Casimir bounds for Fe₁₀ as a 10-site fragment of the face-centred cubic lattice

All 10 sites are Fe³⁺ (s = 5/2). H = Σ J Sᵢ·Sⱼ over 17 bonds (model values, cm⁻¹):
J = 40 on 1–3, 1–7, 2–3, 3–4, 3–7, 3–8, 4–5, 4–6, 4–7, 4–8, 6–8, 7–8, 7–9, 7–10, 8–9, 8–10, 9–10
Bound E₀, the lowest of its 6.0×10⁷ energies, by splitting H into solvable pieces.

Bounds are rounded outwards (lower ones down, upper ones up). Gaps, the slack and its shares come from the printed numbers.

If H is a sum of pieces, E₀ is at least the sum of their lowest eigenvalues. S(A) sums the spins on the sites A, so S(A)² = Σ s(s+1) + 2Σ Sᵢ·Sⱼ. Two such spins of sizes a and b, coupled to c (written a ⊗ b → c), have S(A)·S(B) = [c(c+1) − a(a+1) − b(b+1)]/2. Images are under the 4 symmetries generated by (9 10) and (1 6)(2 5)(3 4)(7 8).

Minimizing each bond, E₀ ≥ −17×40×(5/2)×(5/2 + 1) = −5950. That would need S₇·S(1,3,4,8,9,10) = −6×8.75 = −52.5, below its minimum −40.

A star is a site with some of its neighbours. A linear program shares the couplings among stars:
  10 S₇·S(1,3,4,8,9) ≥ −10×(5/2)×(25/2 + 1) = −337.5; likewise S₇·S(1,3,4,8,10), S₈·S(3,4,6,7,9) and S₈·S(3,4,6,7,10)
  10 S₇·S(1,3,4,9) ≥ −10×(5/2)×(10 + 1) = −275; likewise S₇·S(1,3,4,10), S₈·S(3,4,6,9) and S₈·S(3,4,6,10)
  20 S₃·S(1,2,4) ≥ −20×(5/2)×(15/2 + 1) = −425; likewise S₄·S(3,5,6)
  20 S₉·S(7,8,10) ≥ −20×(5/2)×(15/2 + 1) = −425; likewise S₁₀·S(7,8,9)
  20 S₃·S(1,2) ≥ −20×(5/2)×(5 + 1) = −300; likewise S₄·S(5,6)
Pairs in several pieces get their full J: 2×20 = 40 on 1–3, 2–3, 3–4, 9–10; 4×10 = 40 on 1–7, 3–7, 3–8, 7–8; 20 + 2×10 = 40 on 7–9 (and pairs equivalent by symmetry). So E₀ ≥ −4×337.5 − 4×275 − 2×425 − 2×425 − 2×300 = −4750. No weights do better: ⟨Sᵢ·Sⱼ⟩ = −6.25 on 1–3, 3–4, 3–7, 3–8, 4–6, 4–7, 4–8, 7–8, 7–9, 7–10, 8–9, 8–10; −8.75 on 1–7, 2–3, 4–5, 6–8, 9–10 obeys all such inequalities at this energy. But it makes S(7,8,9,10)² = 35 + 2×(−5×6.25 − 8.75) = −45, below its minimum 0.

Adding triangles and tetrahedra:
  20 S₃·S(2,4,8) ≥ −20×(5/2)×(15/2 + 1) = −425; likewise S₄·S(3,5,7)
  20 S(7,8,9,10)² ≥ 0
  20 S(1,3,7)² ≥ 20×(1/2)×(3/2) = 15; likewise S(4,6,8)²
  20 S₃·S(2,8) ≥ −20×(5/2)×(5 + 1) = −300; likewise S₄·S(5,7)
Pairs in several pieces get their full J: 2×20 = 40 on 2–3, 3–4, 3–8 (and pairs equivalent by symmetry). Subtract the squares' s(s+1) terms, 200×8.75 = 1750. So E₀ ≥ −2×425 + 2×15 − 2×300 − 1750 = −3170. Bicliques such as S(7,8)·S(3,4,9,10) gain nothing.

S(A)², S(B)² and S(A)·S(B) commute, so mixed pieces are solvable too, bonded or not:
  20 S₃·S(1,2,4,7,8) + 3 S(1,2,4,7,8)² is least at 5/2 ⊗ 15/2 → 5: 20×(−21.25) + 3×63.75 = −233.75 [2 images]
  −6 S₂·S(1,4,7,8) + 1.5 S(1,4,7,8)² is least at 5/2 ⊗ 5 → 15/2: −6×12.5 + 1.5×30 = −30 [2 images]
  20 S(7,8,9,10)² ≥ 0
  20 S₁·S(3,7) + 5.5 S(3,7)² is least at 5/2 ⊗ 4 → 3/2: 20×(−12.5) + 5.5×20 = −140 [2 images]
  11 S₃·S(2,8) ≥ −11×(5/2)×(5 + 1) = −165; likewise S₄·S(5,7)
  −9 S₇·S(6,8) + 5.5 S(6,8)² is least at 5/2 ⊗ 2 → 9/2: −9×5 + 5.5×6 = −12 [2 images]
  −9 S₁·S₄ ≥ −9×(5/2)×(5/2) = −56.25; likewise S₃·S₆
  9 S₂·S₃ ≥ −9×(5/2)×(5/2 + 1) = −78.75; likewise S₄·S₅
Pairs in several pieces get their full J: 6 − 6 = 0 on 1–2, 2–4, 2–7, 2–8; 2×20 = 40 on 1–3, 3–4; 6 + 3 − 9 = 0 on 1–4, 1–8; 20 + 11 + 6 + 3 = 40 on 1–7, 3–7, 3–8; 20 + 11 + 9 = 40 on 2–3; 40 + 2×6 + 2×3 − 2×9 = 40 on 7–8 (and pairs equivalent by symmetry). Subtract the squares' s(s+1) terms, 166×8.75 = 1452.5. So E₀ ≥ −2×233.75 − 2×30 − 2×140 − 2×165 − 2×12 − 2×56.25 − 2×78.75 − 1452.5 = −2884.

Any state's mean energy bounds E₀ from above. A collinear state with 3, 5, 6, 7, 9 down frustrates 3–7, 4–8, 7–9, 8–10 and gives −13×250 + 4×250 = −2250. In a coupled state Sᵢ acts as gᵢS(A) (projection theorem), with g = 1 at first. Joining A to B adds the energy K times the product S(A)·S(B), where K = Σ J gᵢgⱼ over the bonds between them:
  Align S(1,4,8) to 15/2: g = 1/3, inner bonds 40×6.25 = 250.
  Align S(3,5,6) to 15/2: g = 1/3.
  S₉ with S₁₀, 5/2 ⊗ 5/2 → 0: product (0 − 8.75 − 8.75)/2 = −8.75, K = 40, energy −350.
  S(1,4,8) with S₇, 15/2 ⊗ 5/2 → 5: product (30 − 63.75 − 8.75)/2 = −21.25, K = 3×40×(1/3) = 40, energy −850; g scales by (63.75 − 21.25)/30 = 17/12 and −5/12.
  S(1,4,7,8) with S(3,5,6), 5 ⊗ 15/2 → 5/2: product (8.75 − 30 − 63.75)/2 = −42.5, K = 6×40×(1/3)×(17/36) + 40×(−5/12)×(1/3) = 290/9, energy −12325/9; g scales by (30 − 42.5)/8.75 = −10/7 and 17/7.
  S(1,3…8) with S₂, 5/2 ⊗ 5/2 → 0: product (0 − 8.75 − 8.75)/2 = −8.75, K = 40×(17/21) = 680/21, energy −850/3.
So E₀ ≤ 250 − 350 − 850 − 12325/9 − 850/3 = −23425/9, with S = 0.

method | certified E₀ | relative gap to −2653.0
17 bonds | ≥ −5950.0 | 124%
+ 176 stars | ≥ −4750.0 | 79%
+ 12 triangles and tetrahedra | ≥ −3170.0 | 19%
+ 21 bicliques | ≥ −3170.0 | 19%
15 pieces as above | ≥ −2884.0 | 8.7%
best mixed pieces found (0.6 s) | ≥ −2796.5 | 5.4%
SDP, ⟨O†O⟩ ≥ 0 for O linear in the spins (21 moments, <0.1 s) | ≥ −3190.7 | 20%
SDP, O quadratic (408 moments, 0.3 s) | ≥ −2674.5 | 0.81%
collinear | ≤ −2250.0 | 15%
coupled | ≤ −2602.7 | 1.9%
matrix-product state (80 multiplets kept, S = 0, 4 s) | ≤ −2653.0 | 0

Uncertified ⟨Sᵢ·Sⱼ⟩, averaged over images, in the matrix-product state (coupled state in brackets): −6.26 (−6.69) on 1–3, −6.71 (−6.89) on 1–7, −7.41 (−6.89) on 2–3, −5.33 (−6.69) on 3–4, 4.02 (6.08) on 3–7, −6.33 (−6.89) on 3–8, −3.35 (−7.08) on 7–8, −1.63 (0.00) on 7–9, −5.75 (−8.75) on 9–10. The last split's slack, −2653 + 2884 = 231, divides among its pieces by how far their means in that state (from unrounded correlations) exceed their minima:
piece | mean | minimum | share with images
20 S(7,8,9,10)² | 75 | 0 | 32%
20 S₁·S(3,7) + 5.5 S(3,7)² | −119 | −140 | 18%
−9 S₇·S(6,8) + 5.5 S(6,8)² | 8.7 | −12 | 18%
11 S₃·S(2,8) | −151 | −165 | 12%
9 S₂·S₃ | −66.7 | −78.75 | 10%
20 S₃·S(1,2,4,7,8) + 3 S(1,2,4,7,8)² | −228.5 | −233.75 | 5%
−6 S₂·S(1,4,7,8) + 1.5 S(1,4,7,8)² | −27.2 | −30 | 2%
−9 S₁·S₄ | −54.0 | −56.25 | 2%
Rounding makes the shares total 99%.